Bounds on the magnetization of the ionic Hubbard model on a chain with four-rings and six sites per cell at n = 1

Spin-½ electrons move on an infinite one-dimensional lattice with sites A, B, C, D, E and F in each cell. Each cell's bonds, with the far end's cell offset in brackets, are of five types:
  α: A–B, D–F
  β: A–E, E–F
  γ: B–C, C–D
  δ: C–E
  ζ: C–E(1)
Coordination numbers are 2 for A, B, D and F, and 4 for C and E.

  H = −Σ_bonds t T_ij + Σ_sites [(U/2) q_i² + ε q_i],

with T_ij = Σ_σ (c†_iσ c_jσ + h.c.) and q_i = n_i − 1. Here t = 1 and U = 5; ε = 2 on A, C and F; ε = −2 on B, D and E. There is n = 1 electron per site. Let m be twice the total Sᶻ per site, and e(m) the lowest energy per site at that m. How large can m be in a ground state, with and without a field term −b m?

Bounds are rounded outwards (lower ones down, upper ones up), the lines' intercepts down and trial values Φ up; a tiny safety margin can shift even round values. Percentages come from the printed numbers, and the percentage of saturation is rounded up.

Lower bounds come from Anderson's argument. In a symmetry-averaged state equivalent terms have equal means, so one cell of H − μ Σ q_i − 2bSᶻ has the same mean as any cluster operator h with the same total coefficient for each type of term. That mean is at least the lowest level of h over all particle numbers, or the sum of these if several clusters share h. The equivalent sites are A ~ F and B ~ D. The coefficients are optimized on the sites A0 B0 C0 E0 (I) and B0 C0 D0 E1 (II), and then on A0 B0 C0 D0 E0 F0 E1, in 2 s a point. Sites are named by position, so B1 is site B of cell 1. Upper bounds are from matrix-product states of bond dimension up to 56. The gap between the two is given relative to the energy 0.829 that the lowest trial state gains over uncorrelated sites, filled at random so as to minimize just the on-site terms. These have energy 0.

At m = 1/6, with sites numbered from 1 as listed, the coefficients on four sites, at μ = 0.05 and b = 0.16, round to
  h on I = −2 T_12 − 2 T_14 − 0.98 T_23 − T_34 + 5 q_1² + 4.22 q_2² + 0.34 q_3² + 1.86 q_4² + 3.9 q_1 − 3.4 q_2 + 0.13 q_3 − 1.61 q_4 − 0.64 Sᶻ_1 − 0.62 Sᶻ_2 − 0.01 Sᶻ_3 − 0.21 Sᶻ_4.
  h on II = −1.02(T_12 + T_23)/2 − T_24 + 0.78(q_1² + q_3²)/2 + 2.16 q_2² + 0.64 q_4² − 0.7(q_1 + q_3)/2 + 1.82 q_2 − 0.44 q_4 − 0.02(Sᶻ_1 + Sᶻ_3)/2 − 0.31 Sᶻ_2 − 0.11 Sᶻ_4.
With 0, 1, 2, … electrons the lowest levels are about 12.40, 3.71, −1.27, −4.11, −4.191, −4.188, −3.37, 0.34, 10.44 on I; 2.90, 0.87, −0.44, −1.13, −1.701, −1.698, −1.684, −0.23, 4.26 on II. The proved minima give e ≥ [−4.1915 − 1.7009 + 0.16]/6 ≥ −0.956. A separate certificate, not shown, has less rounded coefficients, and its own minima over all particle numbers give −0.954.

At m = 5/6, the coefficients on four sites, at μ = 0.36 and b = 1.95, round to
  h on I = −2 T_12 − 2 T_14 − 0.51 T_23 − T_34 + 5 q_1² + 2.3 q_2² + 0.61 q_3² + 1.8 q_4² + 3.28 q_1 − 1.84 q_2 + 0.67 q_3 − 1.36 q_4 − 7.8 Sᶻ_1 − 3.79 Sᶻ_2 − 1.71 Sᶻ_3 − 2.58 Sᶻ_4.
  h on II = −1.49(T_12 + T_23)/2 − T_24 + 2.7(q_1² + q_3²)/2 + 1.89 q_2² + 0.7 q_4² − 2.88(q_1 + q_3)/2 + 0.97 q_2 − q_4 − 4.01(Sᶻ_1 + Sᶻ_3)/2 − 2.19 Sᶻ_2 − 1.32 Sᶻ_4.
The levels are about 8.96, 0.54, −4.75, −7.56, −7.940, −7.46, −5.31, −2.46, 10.46 on I; 8.20, 3.82, 0.02, −2.83, −3.760, −3.764, −3.04, −2.13, 2.38 on II. The proved minima give e ≥ [−7.9401 − 3.7640 + 1.95 × 5]/6 ≥ −0.326. A separate certificate with less rounded coefficients gives −0.325.

The table's other lower bounds, including all those on 7 sites, come from separate certificates that are not shown. Unless stated otherwise, what follows uses the better lower bound in each row. Full polarization is m = 1. Each certificate holds at every m, as a line of slope b below e(m).
m | lower bound, 4 sites | lower bound, 7 sites | upper bound | gap | the better bound's line
0 | −0.967 | −0.893 | −0.829 | 7.7% | −0.893
1/6 | −0.954 | −0.851 | −0.768 | 10% | −0.947 + 0.571m
1/3 | −0.908 | −0.755 | −0.684 | 8.6% | −0.951 + 0.586m
1/2 | −0.828 | −0.651 | −0.581 | 8.4% | −0.98 + 0.658m
2/3 | −0.650 | −0.519 | −0.469 | 6.0% | −1.112 + 0.889m
5/6 | −0.325 | −0.287 | −0.254 | 4.0% | −1.717 + 1.716m
The fully polarized state is a single product state, with e(1) = 0 exactly.

Without a field, no line may lie above a trial energy at the ground state's m. Here the state with m = 0 reaches −0.829, so m ≤ (−0.829 + 0.947)/0.571 ≤ 0.21. That is 21% of saturation at most. By convexity and spin reversal e(0) is the minimum, so full polarization costs at least 0.000 + 0.829 = 0.829 and at most 0.000 + 0.893 = 0.893 per site. To beat the state with m = 5/6, saturation needs b ≥ (0.000 + 0.254)/(1/6) ≥ 1.524.

In a field, m minimizes e − bm. A line a + sm and a trial value Φ of e − bm then require a + (s − b)m ≤ Φ.
  At b = 0.3 the state with m = 0 reaches −0.829, so m ≤ (−0.829 + 0.980)/(0.658 − 0.3) ≤ 0.43.
  At b = 0.7 the state with m = 2/3 reaches −0.935, so m ≥ (−0.935 + 0.893)/(0 − 0.7) ≥ 0.06 and m ≤ (−0.935 + 1.717)/(1.716 − 0.7) ≤ 0.77.
  At b = 1 the state with m = 2/3 reaches −1.135, so m ≥ (−1.135 + 0.980)/(0.658 − 1) ≥ 0.45 and m ≤ (−1.135 + 1.717)/(1.716 − 1) ≤ 0.82.
  At b = 1.4 the state with m = 5/6 reaches −1.420, so m ≥ (−1.420 + 1.112)/(0.889 − 1.4) ≥ 0.60 and m ≤ (−1.420 + 1.717)/(1.716 − 1.4) ≤ 0.94.

Convexity also brackets the field that holds a given m between chords (lower limits under 0.01 are left out):
  m = 1/6: b ≤ (−0.469 + 0.851)/0.5 ≤ 0.77
  m = 1/3: b ≥ (−0.755 + 0.829)/(1/3) ≥ 0.22 and b ≤ (−0.469 + 0.755)/(1/3) ≤ 0.86
  m = 1/2: b ≥ (−0.651 + 0.829)/0.5 ≥ 0.35 and b ≤ (−0.469 + 0.651)/(1/6) ≤ 1.10
  m = 2/3: b ≥ (−0.519 + 0.768)/0.5 ≥ 0.49 and b ≤ (0.000 + 0.519)/(1/3) ≤ 1.56
  m = 5/6: b ≥ (−0.287 + 0.469)/(1/6) ≥ 1.09 and b ≤ (0.000 + 0.287)/(1/6) ≤ 1.73